How densely can fermions fill a Landau level with some angular momenta forbidden?

Fermions with two flavours occupy one Landau level of the infinite plane, with magnetic length 1, and m is a pair's relative angular momentum. We bound the greatest filling ν, in particles per flux quantum, at which (a) no pair has m = 1 or 2; (b) no pair has m = 1, 3 or 4; (c) no pair has m = 1, 2, 4 or 5.

Ceilings on ν are rounded up, and ratios come from the printed numbers.

The guiding centres Rⱼ have a structure factor s = ⟨|Σⱼ exp(ik·Rⱼ)|²⟩/N ≥ 0, averaged over angles and without the mean density's peak. Write x = k² and [f] = ∫s f exp(−x/2) dx. A particle has on average aₘ = 2ν − 2(−1)ᵐ + [Lₘ] ≥ 0 partners of relative angular momentum m, with Laguerre's Lₘ(x). Swapping a pair's flavours gives −(−1)ᵐ, so the SU(2) generators' structure factor, also nonnegative, has moments [Lₘ]′ = 3 − (3/2)aₘ for even m and −3 + (1/2)aₘ for odd m. A nonnegative function has a nonnegative moment, and adding amplitudes until only ν is left caps ν. Interval arithmetic proves each inequality for all x ≥ 0.

(a) a₁ = a₂ = 0. Laughlin's Π(zᵢ − zⱼ)³, in one flavour, reaches ν = 1/3.
W = 0.588L₀ + 0.243L₁ + 0.169L₂ = 1 − 0.581x + 0.169x²/2 ≥ 0
Y = 0.392L₀ + 0.134L₁ + 0.042L₂ = 0.568 − 0.218x + 0.042x²/2 ≥ 0

x | 0.5 | 1 | 2 | 3.4 | 5.2 | 7 | 10 | 15
W | 0.731 | 0.504 | 0.176 | 0.001 | 0.264 | 1.074 | 3.640 | 11.30
Y | 0.464 | 0.371 | 0.216 | 0.070 | 0.002 | 0.071 | 0.488 | 2.023

So 0 ≤ [W] + [Y]′ = 1.928 − 2ν, and ν ≤ 0.9640.

(b) a₁ = a₃ = a₄ = 0. Laughlin's Π(zᵢ − zⱼ)⁵, in one flavour, reaches ν = 1/5.
W = 0.4545L₀ + 0.249L₁ + 0.1665L₂ + 0.0825L₃ + 0.0485L₄ = 1.001 − 1.0235x + 0.705x²/2 − 0.2765x³/6 + 0.0485x⁴/24 ≥ 0
Y = 0.303L₀ + 0.16L₁ + 0.111L₂ + 0.055L₃ + 0.023L₄ = 0.652 − 0.639x + 0.414x²/2 − 0.147x³/6 + 0.023x⁴/24 ≥ 0

x | 0.5 | 1 | 2.5 | 4 | 9 | 10.5 | 15
W | 0.572 | 0.286 | 0.004 | 0.115 | 0.006 | 0.334 | 11.73
Y | 0.381 | 0.196 | 0.003 | 0.085 | 0.095 | 0.051 | 3.470

So 0 ≤ [W] + [Y]′ = 1.342 − 2.002ν, and ν ≤ 0.6704.

(c) a₁ = a₂ = a₄ = a₅ = 0. Halperin's state, with powers 7 (like) and 6 (unlike), reaches ν = 2/13.
W = 0.3615L₀ + 0.202L₁ + 0.256L₂ − 0.0165L₃ + 0.127L₄ + 0.072L₅ + 0.0045L₆ − 0.007L₇ = 0.9995 − 1.5105x + 1.609x²/2 − 1.0565x³/6 + 0.3095x⁴/24 + 0.048x⁵/120 − 0.0445x⁶/720 + 0.007x⁷/5040 ≥ 0
Y = 0.241L₀ + 0.13L₁ + 0.068L₂ + 0.033L₃ + 0.016L₄ + 0.006L₅ + 0.003L₆ = 0.497 − 0.477x + 0.368x²/2 − 0.217x³/6 + 0.091x⁴/24 − 0.024x⁵/120 + 0.003x⁶/720 ≥ 0

x | 0.5 | 1 | 1.8 | 4 | 4.9 | 6.4 | 10 | 14.2
W | 0.424 | 0.131 | 0.001 | 0.041 | 0.001 | 0.420 | 11.30 | 47.84
Y | 0.300 | 0.171 | 0.060 | 0.001 | 0.001 | 0.0002 | 0.044 | 0.123

So 0 ≤ [W] + [Y]′ + 0.007a₇ = 1.474 − 1.999ν, and ν ≤ 0.7374.

Optimized ceilings on ν follow, first from the pair constraints up to a given m, and last with one group of them left out.

Constraints | (a) | (b) | (c) | Time
m ≤ 2 | 0.9622 | – | – | 0.03 s
m ≤ 3 | 0.9622 | – | – | 0.02 s
m ≤ 4 | – | 0.6632 | – | 0.04 s
m ≤ 5 | 0.9489 | 0.6632 | 0.8266 | 0.05 s
m ≤ 7 | 0.9419 | 0.6423 | 0.7344 | 0.06 s
m ≤ 11 | 0.9369 | 0.6197 | 0.7261 | 0.1 s
m ≤ 15 | 0.9365 | 0.6183 | 0.7229 | 0.2 s
m ≤ 19 | 0.9336 | 0.6182 | 0.7121 | 0.2 s
m ≤ 18 without aₘ ≥ 0 | 0.9413 | 0.6348 | 0.7258 | –

So the greatest filling lies (a) between 1/3 and 0.9336, a ratio of 2.80; (b) between 1/5 and 0.6182, a ratio of 3.09; (c) between 2/13 and 0.7121, a ratio of 4.63. With pair constraints alone, the relaxations' optima begin with these uncertified amplitudes, where 0 means under 0.0005:

m | 0 | 1 | 2 | 3 | 4 | 5 | 6 | 7 | 8 | 9
(a) aₘ | 1.45 | 0 | 0 | 6.30 | 2.52 | 3.27 | 0.08 | 0 | 0 | 0.37
(b) aₘ | 1.25 | 0 | 0.22 | 0 | 0 | 6.78 | 1.87 | 2.37 | 0 | 0
(c) aₘ | 1.46 | 0 | 0 | 4.05 | 0 | 0 | 2.23 | 1.81 | 0.83 | 6.88